Building Bazley's bound for ¹Σ⁺, ³Σ⁺ and ³Π in He₂H₂⁴⁺ (line, R = 2.5 bohr)

Two electrons move in the continuum around fixed nuclei: He(1), He(2), H(1) and H(2) lie on a line in that order, with spacing R, where R = 2.5. In atomic units Ĥ = h₁ + h₂ + 1/r₁₂, with h = −∇²/2 − 2/r_He(1) − 2/r_He(2) − 1/r_H(1) − 1/r_H(2). Energies omit the nuclear repulsion, 1/2.5 + 2/2.5 + 4/2.5 + 2·2/5 + 2/7.5 ≈ 3.867. The point group is C∞v, of whose rotations about the z axis only multiples of 45° are used to sort the states. In each of the sectors ¹Σ⁺ (totally symmetric), ³Σ⁺ and ³Π (transforming like x), the levels are E₀ ≤ E₁ ≤ …, with each multiplet counted once. Which configurations carry the lower bound on E₀?

Bounds are rounded outwards (lower ones down, upper ones up), and M's diagonal is rounded up with a margin. Gaps and percentages come from the printed numbers.

The states of h below −0.84 are counted by the eigenvalues above 1 of its Birman–Schwinger kernel. Expanding that in 2024 Sturmians, with a bound on the rest, shows that eigenvalue number 25 is at most 0.976, so there are only 24: 10×σ + 5×π + 2×δ. Gaussian orbitals |i⟩ approximate those, and 2×π + 3×σ more, marked °, allow for correlation. Bounds on their residuals prove h ≥ Σ eᵢ|i⟩⟨i| − 0.84(1 − P), where P projects on all 31. These are the main ones used below, with their radius about the centre of charge, their mean inverse distance from each kind of centre (which shows where they sit) and their e:

orbital | √⟨r²⟩ | ⟨1/r_He(1)⟩ | ⟨1/r_He(2)⟩ | ⟨1/r_H(1)⟩ | ⟨1/r_H(2)⟩ | e
1σ | 1.25 | 0.53 | 1.85 | 0.38 | 0.19 | −3.426
2σ | 2.84 | 1.87 | 0.59 | 0.23 | 0.14 | −3.118
3σ | 2.35 | 0.24 | 0.48 | 1.06 | 0.38 | −2.073
1π | 2.33 | 0.42 | 0.59 | 0.32 | 0.18 | −1.738
4σ | 2.9 | 0.57 | 0.60 | 0.36 | 0.33 | −1.653
5σ | 3.7 | 0.26 | 0.46 | 0.40 | 0.66 | −1.549
2π | 3.1 | 0.44 | 0.40 | 0.34 | 0.20 | −1.400
6σ | 3.8 | 0.39 | 0.36 | 0.42 | 0.38 | −1.360
3π | 3.7 | 0.29 | 0.36 | 0.37 | 0.28 | −1.157
4π | 4.2 | 0.27 | 0.31 | 0.25 | 0.18 | −0.988
11σ° | 3.3 | 0.68 | 0.60 | 0.60 | 0.27 | −0.677
7π° | 3.1 | 0.45 | 0.77 | 0.29 | 0.17 | −0.524

Without repulsion a configuration has its bare energy, the sum of its e. A state with an electron outside P is only known to lie above −3.426 − 0.84 = −4.266, a ceiling on every bound from these orbitals. Bazley's projection restores part of the repulsion: by Cauchy–Schwarz, 1/r₁₂ is at least the operator that is (Q r₁₂ Q)⁻¹ on a set Q of configurations and 0 elsewhere, so that replacement lowers every level. A bound is set either by an eigenvalue of the matrix inside Q or by something left outside. Q starts from the lowest configuration. Each later step adds the lowest one outside if that holds the bound down, and otherwise the one that gains most at that step. The first few give a certificate: with their bare energies D on a diagonal and a rounded matrix M ≥ Q r₁₂ Q, completing squares in D + M⁻¹ − x leaves as many negative ones as there are eigenvalues below x. That is done with the exact M⁻¹ and shown rounded, without terms under 0.0005, and rounding M and x can leave it a little below the table's row for the same configurations. The conclusions use each table's last row, and not these short certificates.

¹Σ⁺ has 13·14/2 (σ⊗σ) + 7·8/2 (π⊗π) + 2·3/2 (δ⊗δ) = 122 configurations. From above, 256 correlated Gaussians give −6.1750, which leaves 0.6770 to recover from bare (1σ)².

added to Q | its bare energy | bound set by | E₀ ≥ | recovered
(1σ)² | −3.426 − 3.426 = −6.852 | 1σ 2σ | −6.544 | 45.5%
1σ 2σ | −3.426 − 3.118 = −6.544 | (2σ)² | −6.236 | 91.0%
(2σ)² | −3.118 − 3.118 = −6.236 | Q's matrix | −6.213 | 94.4%
1σ 6σ | −3.426 − 1.360 = −4.786 | Q's matrix | −6.210 | 94.8%
1σ 3σ | −3.426 − 2.073 = −5.499 | Q's matrix | −6.207 | 95.3%
1σ 5σ | −3.426 − 1.549 = −4.975 | Q's matrix | −6.205 | 95.6%
1σ 4σ | −3.426 − 1.653 = −5.079 | Q's matrix | −6.204 | 95.7%
all 122 |  | Q's matrix | −6.193 | 97.3%

For the first four, with x = −6.211:

rows of M | rows of M⁻¹, to four decimals | diagonal of D + M⁻¹ − x
1.312  −0.478  0.260  0.128 | 0.8432  0.1675  −0.0930  −0.0162 | 0.2022
−0.478  2.086  −0.533  −0.249 | 0.1675  0.5688  0.1860  0.0291 | 0.2358
0.260  −0.533  1.383  0.082 | −0.0930  0.1860  0.8124  −0.0023 | 0.7874
0.128  −0.249  0.082  3.611 | −0.0162  0.0291  −0.0023  0.2796 | 1.7046

The quadratic form is about 1.705(v₄ − 0.010v₁ + 0.017v₂ − 0.001v₃)² + 0.787(v₃ − 0.118v₁ + 0.236v₂)² + 0.191(v₂ + 0.992v₁)² + 0.0028v₁². Outside Q nothing is below 1σ 3σ at −5.499, so E₀ ≥ −6.211, against the table's −6.210. Ignoring everything outside Q, (1σ)² alone, with its own ⟨r₁₂⟩, would give the false −6.852 + 1/1.310 ≈ −6.089. Using only M's diagonal would give −6.090, which is 0.0850 above the upper bound.

³Σ⁺ has 13·12/2 (σ⊗σ) + 7·6/2 (π⊗π) + 2·1/2 (δ⊗δ) = 100 configurations. From above, 256 correlated Gaussians give −6.1315, which leaves 0.4125 to recover from bare 1σ 2σ.

added to Q | its bare energy | bound set by | E₀ ≥ | recovered
1σ 2σ | −3.426 − 3.118 = −6.544 | Q's matrix | −6.160 | 93.1%
2σ 4σ | −3.118 − 1.653 = −4.771 | Q's matrix | −6.157 | 93.8%
2σ 3σ | −3.118 − 2.073 = −5.191 | Q's matrix | −6.154 | 94.5%
2σ 6σ | −3.118 − 1.360 = −4.478 | Q's matrix | −6.151 | 95.3%
2σ 11σ° | −3.118 − 0.677 = −3.795 | Q's matrix | −6.150 | 95.5%
1σ 6σ | −3.426 − 1.360 = −4.786 | Q's matrix | −6.148 | 96.0%
1σ 4σ | −3.426 − 1.653 = −5.079 | Q's matrix | −6.147 | 96.2%
all 100 |  | Q's matrix | −6.143 | 97.2%

For the first three, with x = −6.157:

rows of M | rows of M⁻¹, to four decimals | diagonal of D + M⁻¹ − x
2.62  −0.29  −0.30 | 0.3902  0.0426  0.0330 | 0.0032
−0.29  3.26  −0.78 | 0.0426  0.3245  0.0583 | 1.7105
−0.30  −0.78  4.56 | 0.0330  0.0583  0.2314 | 1.1974

The quadratic form is about 1.710(v₂ + 0.025v₁ + 0.034v₃)² + 1.195(v₃ + 0.026v₁)² + 0.0013v₁². Outside Q nothing is below 1σ 3σ at −5.499, so E₀ ≥ −6.157, against the table's −6.154.

³Π has 13·7 (σ⊗π) + 7·2 (π⊗δ) = 105 configurations. From above, 256 correlated Gaussians give −4.6966, which leaves 0.4674 to recover from bare 1σ 1π.

added to Q | its bare energy | bound set by | E₀ ≥ | recovered
1σ 1π | −3.426 − 1.738 = −5.164 | 2σ 1π | −4.856 | 65.9%
2σ 1π | −3.118 − 1.738 = −4.856 | 1σ 2π | −4.826 | 72.3%
1σ 2π | −3.426 − 1.400 = −4.826 | Q's matrix | −4.734 | 92.0%
1σ 3π | −3.426 − 1.157 = −4.583 | Q's matrix | −4.731 | 92.6%
1σ 4π | −3.426 − 0.988 = −4.414 | Q's matrix | −4.727 | 93.5%
1σ 7π° | −3.426 − 0.524 = −3.950 | Q's matrix | −4.724 | 94.1%
2σ 2π | −3.118 − 1.400 = −4.518 | Q's matrix | −4.722 | 94.6%
all 105 |  | Q's matrix | −4.709 | 97.3%

For the first four, with x = −4.733:

rows of M | rows of M⁻¹, to four decimals | diagonal of D + M⁻¹ − x
2.33  −0.17  −0.10  −0.47 | 0.4439  0.0297  0.0228  0.0573 | 0.0129
−0.17  2.79  −0.23  −0.04 | 0.0297  0.3628  0.0300  0.0098 | 0.2398
−0.10  −0.23  2.98  −0.29 | 0.0228  0.0300  0.3415  0.0293 | 0.2485
−0.47  −0.04  −0.29  3.78 | 0.0573  0.0098  0.0293  0.2740 | 0.4240

The quadratic form is about 0.424(v₄ + 0.135v₁ + 0.023v₂ + 0.069v₃)² + 0.246(v₃ + 0.076v₁ + 0.119v₂)² + 0.236(v₂ + 0.111v₁)² + 0.0008v₁². Outside Q nothing is below 2σ 2π at −4.518, so E₀ ≥ −4.733, against the table's −4.731.

Taking out of the full Q every configuration with an orbital of one symmetry lowers the bounds by:

orbitals | ¹Σ⁺ | ³Σ⁺ | ³Π
σ | 0.659 (to bare (1σ)²) | 0.401 (to bare 1σ 2σ) | 0.455 (to bare 1σ 1π)
π | 0.004 | 0.001 | 0.455 (to bare 1σ 1π)
δ | under 0.001 | under 0.001 | 0.002

The full bounds took 47 s. In the vector that attains each (uncertified), the slack comes from the projected repulsion and from replacing h by e. Those two parts reach from the unrounded bound up to that vector's own true energy, and so need not add up to the gap to the Gaussians' upper bound. That gap is also given relative to the ionization energy (the ion's ground energy, from a separate trial function, less this level's upper bound: −3.424 + 6.175 = 2.751 for ¹Σ⁺, −3.424 + 6.131 = 2.707 for ³Σ⁺, −3.424 + 4.696 = 1.272 for ³Π).

sector | leading weights | true − projected repulsion | ⟨h₁ + h₂⟩ − bare | gap
¹Σ⁺ | 1σ 2σ 0.511, (1σ)² 0.423, (2σ)² 0.061 | 0.4733 − 0.4566 = 0.0167 | 0.0050 | 0.0180 (0.65%)
³Σ⁺ | 1σ 2σ 0.996, 2σ 3σ 0.00092, 2σ 4σ 0.00085 | 0.4031 − 0.3961 = 0.0070 | 0.0051 | 0.0115 (0.42%)
³Π | 1σ 1π 0.937, 1σ 3π 0.023, 2σ 1π 0.015 | 0.4289 − 0.4193 = 0.0096 | 0.0045 | 0.0124 (0.97%)